Stacking of close-packed layers, with J₁, J₂, J₃, J₄ and K

An infinite stack of close-packed layers has each layer in position A, B or C, unlike the one below. Let σᵢ = +1 if the step to layer i is A→B, B→C or C→A, and −1 otherwise. The energy is the sum over i of w = −J₁σᵢ₋₁σᵢ − J₂σᵢ₋₂σᵢ − J₃σᵢ₋₃σᵢ − J₄σᵢ₋₄σᵢ − Kσᵢ₋₅σᵢ₋₄σᵢ₋₁σᵢ. Bound the least energy per layer, E₀, over all sequences, for (J₁, J₂, J₃, J₄, K) = (9, 4, 2, −8, −5), (3, −1, 3, −3, 2) and (−3, −2, −1, −1, −1).

Call a layer h if its two neighbours have the same position, and c otherwise. Then σ changes sign exactly at the h layers, so the letters fix every term. A sequence is a walk v → v′ on 16 states, the last four symbols, and w(x) is the cost of appending x. For any function u, u(v′) − u(v) telescopes, so E₀ ≥ min [w + u(v′) − u(v)] over all steps. Any cycle's mean cost is an upper bound, and the best u reaches the minimum mean cycle.

For (9, 4, 2, −8, −5), no step is cheaper than appending c to hhcc, so E₀ ≥ −9 − 4 − 2 − 8 − 5 = −28.

v | w(c) | w(h)
cccc | −2 | 2
ccch | −6 | 6
cchc | −14 | 14
cchh | 6 | −6
chcc | −18 | 18
chch | 10 | −10
chhc | 2 | −2
chhh | −10 | 10
hccc | −12 | 12
hcch | −16 | 16
hchc | −24 | 24
hchh | −4 | 4
hhcc | −28 | 28
hhch | 0 | 0
hhhc | −8 | 8
hhhh | −20 | 20

Write the state as abde, with c = +1 and h = −1. A linear program finds the best polynomial u of each degree.
Karp's algorithm finds the cycle (cccch) = 10H, which gives E₀ ≤ −48/5. Gaps are relative to the full range of the energy per layer, from the minimum to the maximum mean cycle, 148/5.
Degree 1, 4 coefficients: u = (11b + 18d + 17e)/2 gives E₀ ≥ −17, a gap of 25%.
Degree 2, 10 coefficients: u = (7a + 11b + 11d + 11e + 4bd + 4de)/2 gives E₀ ≥ −13, a gap of 11%.
Degree 3, 14 coefficients: nothing is gained, and the gap stays at 11%.
Degree 4, 15 coefficients: u = (31a + 51b + 51d + 55e + 22bd + 22de − 19abde)/10 gives E₀ ≥ −48/5. Then no excess Δ = w + u(v′) − u(v) + 48/5 is negative:

v | u | Δ(c) | Δ(h)
cccc | 213/10 | 38/5 | 0
ccch | 97/10 | 0 | 8/5
cchc | 61/10 | 0 | 44/5
cchh | −43/10 | 82/5 | 8/5
chcc | 21/2 | 0 | 84/5
chch | −87/10 | 122/5 | 8/5
chhc | −7/2 | 78/5 | 0
chhh | −63/10 | 0 | 48/5
hccc | 189/10 | 0 | 62/5
hcch | −3/10 | 0 | 108/5
hchc | −39/10 | 0 | 144/5
hchh | −67/10 | 44/5 | 14
hhcc | 1/2 | 0 | 184/5
hhch | −111/10 | 84/5 | 14
hhhc | −59/10 | 8 | 62/5
hhhh | −163/10 | 0 | 148/5

Δ vanishes along ccch → cchc → chcc → hccc → cccc → ccch, which repeats (cccch), the polytype 10H with layers ABCABCBACB, so E₀ = (J₃ + 3J₄ − 3J₁ − J₂ − K)/5 = −48/5. No other cycle ties. A cheapest fault, …(cccch) ccccch (cccch)…, pays 38/5 on cccc → cccc. Now vary J₃ alone. As E₀ is concave, certificates at the crossings and limits (not shown) prove the whole table.

a ground state | E₀ | range
(cch) = 6H | J₃ − 6 | J₃ ≤ −5
(cccch) = 10H | (J₃ − 50)/5 | −5 ≤ J₃ ≤ 20/3
(cccchhh) = 14H | (−54 − J₃)/7 | 20/3 ≤ J₃ ≤ 9
(c) = 3C | −J₃ | J₃ ≥ 9

For (3, −1, 3, −3, 2), no step is cheaper than appending c to chhh, so E₀ ≥ −3 − 1 − 3 − 3 − 2 = −12. Howard's policy iteration chooses one step p from each state, at first the cheapest. It keeps the best cycle, reroutes the states that miss it, and solves u(v) = w − (cycle mean) + u(v′) along p. The next round takes the steps of least w + u(v′). The table gives each round's p, after rerouting, and its u.

v | w(c) | w(h) | p₁ | u₁ | p₂ | u₂ | p₃ | u₃ | p₄ | u₄
cccc | −4 | 4 | c | 0 | h | 9 | h | 9 | h | 9
ccch | −6 | 6 | c | −4 | c | 0 | c | 0 | c | 0
cchc | −4 | 4 | c | −2 | c | 1 | c | 1 | c | 1
cchh | −6 | 6 | c | 6 | c | 10 | c | 10 | c | 10
chcc | −10 | 10 | c | −2 | c | 0 | c | 0 | c | 0
chch | 0 | 0 | c | 6 | c | 10 | c | 10 | c | 10
chhc | 2 | −2 | c | 8 | c | 11 | c | 11 | c | 11
chhh | −12 | 12 | c | 0 | c | 7 | c | 6 | c | 6
hccc | 0 | 0 | c | 4 | h | 5 | h | 5 | h | 5
hcch | −2 | 2 | c | 0 | c | 4 | c | 4 | c | 4
hchc | 0 | 0 | c | 2 | c | 5 | c | 5 | c | 5
hchh | −2 | 2 | c | 10 | c | 14 | c | 14 | h | 13
hhcc | −6 | 6 | c | 2 | c | 4 | c | 4 | c | 4
hhch | 4 | −4 | h | 10 | h | 15 | c | 14 | c | 14
hhhc | 6 | −6 | h | 8 | h | 14 | h | 13 | h | 13
hhhh | −8 | 8 | c | 4 | c | 11 | c | 10 | c | 10

Gaps are relative to the full range, 13.
Round 1: repeating (c) = 3C gives E₀ ≤ −4. A worst step, hccc → ccch, gives E₀ ≥ −4 − 4 = −8, a gap of 31%.
Round 2: repeating (ccch) = 8H gives E₀ ≤ −5. The worst step, hhch → hchc, gives E₀ ≥ 4 + 5 − 15 = −6, a gap of 7.7%.
Round 3: repeating (ccch) = 8H gives E₀ ≤ −5. The worst step, hchh → chhh, gives E₀ ≥ 2 + 6 − 14 = −6, a gap of 7.7%.
Round 4: repeating (ccch) = 8H gives E₀ ≤ −5. Take u = u₄. Then no excess Δ = w + u(v′) − u(v) + 5 is negative:

v | u | Δ(c) | Δ(h)
cccc | 9 | 1 | 0
ccch | 0 | 0 | 21
cchc | 1 | 0 | 18
cchh | 10 | 0 | 7
chcc | 0 | 0 | 19
chch | 10 | 0 | 8
chhc | 11 | 0 | 6
chhh | 6 | 0 | 21
hccc | 5 | 9 | 0
hcch | 4 | 0 | 13
hchc | 5 | 0 | 10
hchh | 13 | 1 | 0
hhcc | 4 | 0 | 11
hhch | 14 | 0 | 0
hhhc | 13 | 2 | 0
hhhh | 10 | 0 | 13

Δ vanishes along ccch → cchc → chcc → hccc → ccch, which repeats (ccch), the polytype 8H with layers ABCABACB, so E₀ = (J₃ + 2J₄ − J₁ − 2K)/2 = −5. The only other such cycle, (chhh) = 8H, shares no state with it, so there is no residual entropy. Now vary J₃ alone.

a ground state | E₀ | range
(cch) = 6H | (3J₃ − 5)/3 | J₃ ≤ −29/3
(ccch) = 8H | (J₃ − 13)/2 | −29/3 ≤ J₃ ≤ 3
(chhh) = 8H | (−7 − J₃)/2 | 3 ≤ J₃ ≤ 5
(c) = 3C | −1 − J₃ | J₃ ≥ 5

For (−3, −2, −1, −1, −1), no step is cheaper than appending h to cccc, so E₀ ≥ −3 − 2 − 1 − 1 − 1 = −8.

v | w(c) | w(h) | p₁ | u₁ | p₂ | u₂
cccc | 8 | −8 | h | −48/7 | h | −4
ccch | 0 | 0 | c | −4/7 | c | 2
cchc | 4 | −4 | h | −16/7 | h | 0
cchh | 4 | −4 | h | −12/7 | h | 0
chcc | 6 | −6 | h | −48/7 | h | −4
chch | 2 | −2 | h | 0 | h | 2
chhc | 6 | −6 | h | −20/7 | h | −2
chhh | 2 | −2 | h | 4/7 | h | 2
hccc | 6 | −6 | h | −34/7 | h | −2
hcch | −2 | 2 | c | −18/7 | c | 0
hchc | 2 | −2 | h | −2/7 | c | 0
hchh | 2 | −2 | h | 2/7 | h | 2
hhcc | 4 | −4 | h | −34/7 | h | −2
hhch | 0 | 0 | c | 10/7 | c | 2
hhhc | 4 | −4 | h | −6/7 | h | 0
hhhh | 0 | 0 | c | 6/7 | c | 2

Gaps are relative to the full range, 10.
Round 1: repeating (hhhchch) = 14H gives E₀ ≤ −12/7. The worst step, hchc → chcc, gives E₀ ≥ 2 − 48/7 + 2/7 = −32/7, a gap of 29%.
Round 2: repeating (hhhhchcchc) = 10H gives E₀ ≤ −2. Take u = u₂. Then no excess Δ = w + u(v′) − u(v) + 2 is negative:

v | u | Δ(c) | Δ(h)
cccc | −4 | 10 | 0
ccch | 2 | 0 | 0
cchc | 0 | 2 | 0
cchh | 0 | 4 | 0
chcc | −4 | 10 | 0
chch | 2 | 2 | 0
chhc | −2 | 8 | 0
chhh | 2 | 2 | 0
hccc | −2 | 6 | 0
hcch | 0 | 0 | 4
hchc | 0 | 0 | 2
hchh | 2 | 0 | 0
hhcc | −2 | 6 | 0
hhch | 2 | 0 | 2
hhhc | 0 | 4 | 0
hhhh | 2 | 0 | 2

Δ vanishes along hhch → hchc → chcc → hcch → cchc → chch → hchh → chhc → hhch, which repeats (cchchhch), the polytype 8H with layers ABCACBCB, so E₀ = (J₂ + 2K)/2 = −2. Other cycles, such as (cchchhhhch) = 10H, have no excess either. In all, 12 steps on 11 states lie on such cycles. The largest eigenvalue of their adjacency matrix is the root 1.0804 of x¹⁰ − x² − 1, whose logarithm, 0.077, is the residual entropy per layer. Now vary J₄ alone.

a ground state | E₀ | range
(chhh) = 8H | J₄ | J₄ ≤ −5/2
(chhhh) = 15R | (3J₄ − 5)/5 | −5/2 ≤ J₄ ≤ −2
(cchchhhhch) = 10H | (J₄ − 9)/5 | −2 ≤ J₄ ≤ −1
(cchchhch) = 8H | −2 | −1 ≤ J₄ ≤ 1
(h) = 2H | −1 − J₄ | J₄ ≥ 1